Josephson-coupled rotors on a graph of six sites and six bonds

Each site has an angle θᵢ of period 2π, with Lᵢ = −i∂/∂θᵢ and θᵢⱼ = θᵢ − θⱼ. Enclose the lowest eigenvalue E₀ of
  (a) H = L₁² + L₂² + L₃² + L₄² + L₅² + L₆² − 12 cos θ₁₂ − 16 cos θ₁₃ − 6 cos θ₂₄ − 12 cos θ₃₅ − 16 cos θ₄₅ − 12 cos θ₄₆
  (b) H = 2L₁² + 3L₂² + 2L₃² + L₄² + 3L₅² + L₆² − 40 cos θ₁₂ − 8 cos θ₁₃ − 40 cos θ₂₄ − 40 cos θ₃₅ − 40 cos θ₄₅ − 40 cos θ₄₆
  (c) H = L₁² + L₂² + L₃² + 2L₄² + L₅² + 2L₆² − 40 cos θ₁₂ − 8 cos θ₁₃ − 8 cos θ₂₄ − 40 cos θ₃₅ − 8 cos θ₄₅ − 20 cos θ₄₆
  (d) H = 2L₁² + 2L₂² + 2L₃² + L₄² + 2L₅² + L₆² − 6 cos θ₁₂ − 12 cos θ₁₃ − 60 cos θ₂₄ − 6 cos θ₃₅ − 60 cos θ₄₅ − 12 cos θ₄₆

Bounds are rounded outwards (lower ones down, upper ones up). Percentages come from the rounded numbers as printed.

(a) For positive ψ, the least value of Hψ/ψ is a lower bound (Barta). Take ln ψ = cos θ₁₂ + (3/2) cos θ₁₃ + (1/2) cos θ₂₄ + cos θ₃₅ + (3/2) cos θ₄₅ + cos θ₄₆. With aᵢⱼ for its coefficients and sᵢ = Σⱼ aᵢⱼ, Lᵢ²ψ/ψ = Σⱼ aᵢⱼ cos θᵢⱼ − (Σⱼ aᵢⱼ sin θᵢⱼ)², and by Cauchy–Schwarz the square is at most sᵢΣⱼ aᵢⱼ sin²θᵢⱼ. The sites have s = 5/2, 3/2, 5/2, 3, 5/2, 1. For H = Σ CᵢLᵢ² − Σ Jᵢⱼ cos θᵢⱼ, a bond with cosine c then contributes at least −aᵢⱼ(Cᵢsᵢ + Cⱼsⱼ)(1 − c²) − [Jᵢⱼ − aᵢⱼ(Cᵢ + Cⱼ)]c:
  1–2, 4–6: −4(1 − c²) − 10c ≥ −10, at c = 1
  1–3: −(15/2)(1 − c²) − 13c ≥ −197/15, at c = 13/15
  2–4: −(9/4)(1 − c²) − 5c ≥ −5, at c = 1
  3–5: −5(1 − c²) − 10c ≥ −10, at c = 1
  4–5: −(33/4)(1 − c²) − 13c ≥ −1765/132, at c = 26/33
Adding the minima, E₀ ≥ −61.5046.

For an upper bound, take cos⁸(θ₁₂/2) cos⁸(θ₁₃/2) cos⁸(θ₃₅/2) cos⁸(θ₄₅/2) cos⁶(θ₄₆/2). These bonds form a tree, so their angles are independent. A power n has ⟨cos θ⟩ = n/(n + 1), and adds n²/(8n − 4) to ⟨L²⟩ at each end. A bond outside the tree has the product of these means along its path, as the sines average to 0. So ⟨H⟩ = 2·(16/15) + 2·(16/15) + 2·(16/15) + 2·(16/15) + 2·(9/11) − 12·(8/9) − 16·(8/9) − 6·(8/9)·(8/9)·(8/9)·(8/9) − 12·(8/9) − 16·(8/9) − 12·(6/7) ≤ −53.6395.

Hence −61.5046 ≤ E₀ ≤ −53.6395, a gap of 39% of the trial energy's height above the classical minimum (74 − 53.6395 = 20.3605).

(b) Take ln ψ = (3/2) cos θ₁₂ + (1/2) cos θ₁₃ + cos θ₂₄ + (3/2) cos θ₃₅ + (3/2) cos θ₄₅ + (5/2) cos θ₄₆. The sites have s = 2, 5/2, 2, 5, 3, 5/2. The bonds give
  1–2: −(69/4)(1 − c²) − (65/2)c ≥ −4493/138, at c = 65/69
  1–3: −4(1 − c²) − 6c ≥ −25/4, at c = 3/4
  2–4: −(25/2)(1 − c²) − 36c ≥ −36, at c = 1
  3–5: −(39/2)(1 − c²) − (65/2)c ≥ −793/24, at c = 5/6
  4–5: −21(1 − c²) − 34c ≥ −730/21, at c = 17/21
  4–6: −(75/4)(1 − c²) − 35c ≥ −421/12, at c = 14/15
Adding the minima, E₀ ≥ −177.6949.

For an upper bound, take cos⁸(θ₁₂/2) cos⁸(θ₂₄/2) cos⁸(θ₃₅/2) cos⁸(θ₄₅/2) cos¹²(θ₄₆/2). So ⟨H⟩ = 5·(16/15) + 4·(16/15) + 5·(16/15) + 4·(16/15) + 2·(36/23) − 40·(8/9) − 8·(8/9)·(8/9)·(8/9)·(8/9) − 40·(8/9) − 40·(8/9) − 40·(8/9) − 40·(12/13) ≤ −161.8092.

Hence −177.6949 ≤ E₀ ≤ −161.8092, a gap of 34% of the trial energy's height above the classical minimum (208 − 161.8092 = 46.1908).

(c) Take ln ψ = 3 cos θ₁₂ + (1/2) cos θ₁₃ + (1/2) cos θ₂₄ + 3 cos θ₃₅ + (1/2) cos θ₄₅ + cos θ₄₆. The sites have s = 7/2, 7/2, 7/2, 2, 7/2, 1. The bonds give
  1–2, 3–5: −21(1 − c²) − 34c ≥ −730/21, at c = 17/21
  1–3: −(7/2)(1 − c²) − 7c ≥ −7, at c = 1
  2–4, 4–5: −(15/4)(1 − c²) − (13/2)c ≥ −197/30, at c = 13/15
  4–6: −6(1 − c²) − 16c ≥ −16, at c = 1
Adding the minima, E₀ ≥ −3698/35 ≥ −105.6572.

For an upper bound, take cos¹²(θ₁₂/2) cos⁶(θ₁₃/2) cos⁶(θ₂₄/2) cos¹²(θ₃₅/2) cos⁶(θ₄₆/2). So ⟨H⟩ = 2·(36/23) + 2·(9/11) + 3·(9/11) + 2·(36/23) + 4·(9/11) − 40·(12/13) − 8·(6/7) − 8·(6/7) − 40·(12/13) − 8·(6/7)·(12/13)·(6/7)·(12/13) − 20·(6/7) ≤ −96.0868.

Hence −105.6572 ≤ E₀ ≤ −96.0868, a gap of 34% of the trial energy's height above the classical minimum (124 − 96.0868 = 27.9132).

(d) Take ln ψ = (1/2) cos θ₁₂ + cos θ₁₃ + (5/2) cos θ₂₄ + (1/2) cos θ₃₅ + (5/2) cos θ₄₅ + (1/2) cos θ₄₆. The sites have s = 3/2, 3, 3/2, 11/2, 3, 1/2. The bonds give
  1–2, 3–5: −(9/2)(1 − c²) − 4c ≥ −97/18, at c = 4/9
  1–3: −6(1 − c²) − 8c ≥ −26/3, at c = 2/3
  2–4, 4–5: −(115/4)(1 − c²) − (105/2)c ≥ −2425/46, at c = 21/23
  4–6: −3(1 − c²) − 11c ≥ −11, at c = 1
Adding the minima, E₀ ≥ −135.8793.

For an upper bound, take cos⁴(θ₁₂/2) cos⁴(θ₁₃/2) cos¹²(θ₂₄/2) cos¹²(θ₄₅/2) cos⁶(θ₄₆/2). So ⟨H⟩ = 4·(4/7) + 4·(4/7) + 3·(36/23) + 3·(36/23) + 2·(9/11) − 6·(4/5) − 12·(4/5) − 60·(12/13) − 6·(4/5)·(4/5)·(12/13)·(12/13) − 60·(12/13) − 12·(6/7) ≤ −123.1278.

Hence −135.8793 ≤ E₀ ≤ −123.1278, a gap of 39% of the trial energy's height above the classical minimum (156 − 123.1278 = 32.8722).